Relaxation rate of a facilitated spin chain

In equilibrium the sites of an infinite chain independently hold 0 or 1, with probabilities 1/4 and 3/4. Site i is redrawn at rate 1 if at least one of the sets {i − 1} and {i + 1, i + 2} holds only 1's, and is frozen otherwise. Bound the generator's gap Δ.

All bounds are rounded outwards (lower ones down, upper ones up). The percentage width comes from the printed bounds.

Minus the generator is H = Σhᵢ, where hᵢ = g(1 − average over site i), and the rate g depends on the context, which is written with a dot for that site. A site with 11 on its right is always mobile, so that string can spread to free any site, and only constants are invariant.

On 2 free sites (in parentheses) between fixed ones, the nonzero blocks of H are
0(00,01,10,11)11 (and 3 more with this spectrum): [[3,−3,0,0], [−1,4,0,−3], [0,0,3,−3], [0,−1,−1,2]]/4, eigenvalues 0, 1/2, 1, 3/2
0(01,10,11)10: [[3,0,−3], [0,3,−3], [−1,−1,2]]/4, eigenvalues 0, 3/4, 5/4
0(10,11)00 (and 1 more with this spectrum): [[3,−3], [−1,1]]/4, eigenvalues 0, 1
1(00,01,10,11)11: [[6,−3,−3,0], [−1,4,0,−3], [−1,0,4,−3], [0,−1,−1,2]]/4, eigenvalues 0, 1 (×2), 2

On 3 free sites, the slowest blocks of H are
0(000,001,010,011,100,101,110,111)11: [[3,−3,0,0,0,0,0,0], [−1,4,0,−3,0,0,0,0], [0,0,3,−3,0,0,0,0], [0,−1,−1,5,0,0,0,−3], [0,0,0,0,6,−3,−3,0], [0,0,0,0,−1,4,0,−3], [0,0,0,0,−1,0,4,−3], [0,0,0,−1,0,−1,−1,3]]/4, characteristic polynomial x(x − 1)²(256x⁵ − 1536x⁴ + 3392x³ − 3360x² + 1449x − 216), eigenvalues 0, 0.323, 0.566, 1 (×2), 1.23, …
1(000,001,010,011,100,101,110,111)00 (and 1 more with this spectrum): [[3,0,0,0,−3,0,0,0], [0,3,0,0,0,−3,0,0], [0,0,6,−3,0,0,−3,0], [0,0,−1,4,0,0,0,−3], [−1,0,0,0,4,0,−3,0], [0,−1,0,0,0,4,0,−3], [0,0,−1,0,−1,0,5,−3], [0,0,0,−1,0,−1,−1,3]]/4, characteristic polynomial x(2x − 1)(x − 1)²(2x − 3)²(4x² − 10x + 3), eigenvalues 0, (5 − √13)/4, 1/2, 1 (×2), 3/2 (×2), …

A short certificate, checked exactly, is M = 0.06{h₁,h₂} + 0.3{h₂,h₃} + 0.35{h₃,h₄} + 0.29{h₄,h₅} + 0.28{h₁,h₃} + 0.3{h₂,h₄} + 0.42{h₃,h₅} + 0.3{h₁,h₄} + 0.7{h₂,h₅} + {h₁,h₅} + ΣᵢΣ_P aᵢ(P) Pᵢ ≥ 0, where h = ΣP, with one projector P for each context:
context | a₁, a₂, a₃, a₄, a₅ | 1 − Σa
0·11 | 0.07, 0.17, 0.31, 0.25, 0.14 | 0.06
1·00 | 0.03, 0.15, 0.35, 0.2, 0.21 | 0.06
1·01 | 0, −0.05, 0.35, 0.4, 0.24 | 0.06
1·10 | 0.1, 0, 0.45, 0.16, 0.23 | 0.06
1·11 | 0, 0.1, 0.25, 0.15, 0.44 | 0.06
The anticommutators have total weight 1 at each distance up to 4, as in H², and farther terms commute and have products ≥ 0. So the translates of M add up to at most H² − 0.06H, and Δ ≥ 0.06.

Upper bounds. A test function Σₓe^(ikx)uₓ gives Δ ≤ f/S, its Dirichlet form over its variance, per site. Below, [w] is 1 where the string w occurs and 0 elsewhere. For u = [000000] at k = 0, f sums probability × rate × |change|² over one direction of each move that contributes: 00000(1→0)11 27/65536 × 1/4 × 1; 1(1→0)00000 9/16384 × 1/4 × 1. S is the Fourier sum of the covariances at all distances, and both come from unrounded values. The best few distinct bounds from each length of string, with k the best multiple of π/2 or π/3 for each u:
u | mean | covariance at distance 0, 1, … | k | S | f | Δ ≤
[0] | 1/4 | 3/16 | 0 | 3/16 | 171/1024 | 57/64
[00] | 1/16 | 15/256, 3/256 | 0 | 21/256 | 63/1024 | 3/4
[01] | 3/16 | 39/256, −9/256 | π | 57/256 | 27/128 | 18/19
[000] | 1/64 | 63/4096, 15/4096, 3/4096 | 0 | 99/4096 | 63/4096 | 7/11
[101] | 9/64 | 495/4096, −81/4096, 27/4096 | π | 711/4096 | 621/4096 | 69/79
[0000] | 1/256 | 255/65536, 63/65536, 15/65536, 3/65536 | 0 | 417/65536 | 63/16384 | 84/139
[00000] | 1/1024 | 0.000976, 0.000243, 0.0000601, 0.0000143, … | 0 | 1695/1048576 | 63/65536 | 336/565
[000000] | 1/4096 | 0.000244, 0.0000610, 0.0000152, 3.76×10⁻⁶, … | 0 | 6813/16777216 | 63/262144 | 448/757
Optimizing u on 2, 3, 7, 9 sites (2, 4, 64, 256 parameters, 0.4 s) gives Δ ≤ 0.731, 0.568, 0.381, 0.356 at k = 0.

Lower bounds. Let εₘ be the least nonzero level of m consecutive terms with the worst fixed boundary. Terms more than 2 apart commute, so their products are ≥ 0, and ‖h‖ ≤ 1. Squaring the block and adding its translates, as Knabe did, then gives Δ ≥ (mεₘ − 2²)/(m − 2), which no length below makes positive. More flexibly, a semidefinite program makes Σᵢⱼhᵢhⱼ/(m − |i − j|) − γΣhᵢ/m + Y⊗1 − 1⊗Y ≥ 0 on the block, where Y acts on the excited states of m − 1 terms, within each class of strings that they connect. Over all translates Y cancels and only distant products are missing, so H² ≥ γH and Δ ≥ γ.
m | largest matrix | εₘ ≥ | that boundary | unknowns in Y | γ | seconds
3 | 8 | 0.3232 | 0…11 | 35 | 0.0159 | 0.04
4 | 16 | 0.2454 | 0…11 | 191 | 0.125 | 0.07
5 | 32 | 0.2062 | 0…11 | 887 | 0.128 | 0.6
6 | 64 | 0.1840 | 0…11 | 3815 | 0.128 | 11
7 | 128 | 0.1702 | 0…11 | – | not run | 0.05
8 | 256 | 0.1610 | 0…11 | – | not run | 0.3

What mattered at m = 5. Each version of that inequality is limited by a worst block state (uncertified), whose products at distance 0, 1, … add up to about the best γ, in units of its energy. With Y = 0 it has 16, 33, 29, 13, 9% of its energy on successive terms, whereas Y forces equal shares.
version | % of its energy in the leading contexts | products by distance | γ
Y = 0 | 0·11: 81, 1·11: 15, 1·01: 3, 1·10: 1, the rest: <1 | 1.000, −0.545, −0.578, 0.023, 0.001 | none
no products beyond distance 2 | 0·11: 87, 1·11: 7, 1·10: 3, 1·01: 2, the rest: 1 | 1.0000, −0.6283, −0.2979 | 0.0737
full | 0·11: 92, 1·11: 4, 1·01: 2, 1·10: 2, the rest: <1 | 1.000, −0.635, −0.264, 0.026, 0.001 | 0.128

So 0.128 ≤ Δ ≤ 0.356, a width of 64% of the upper bound.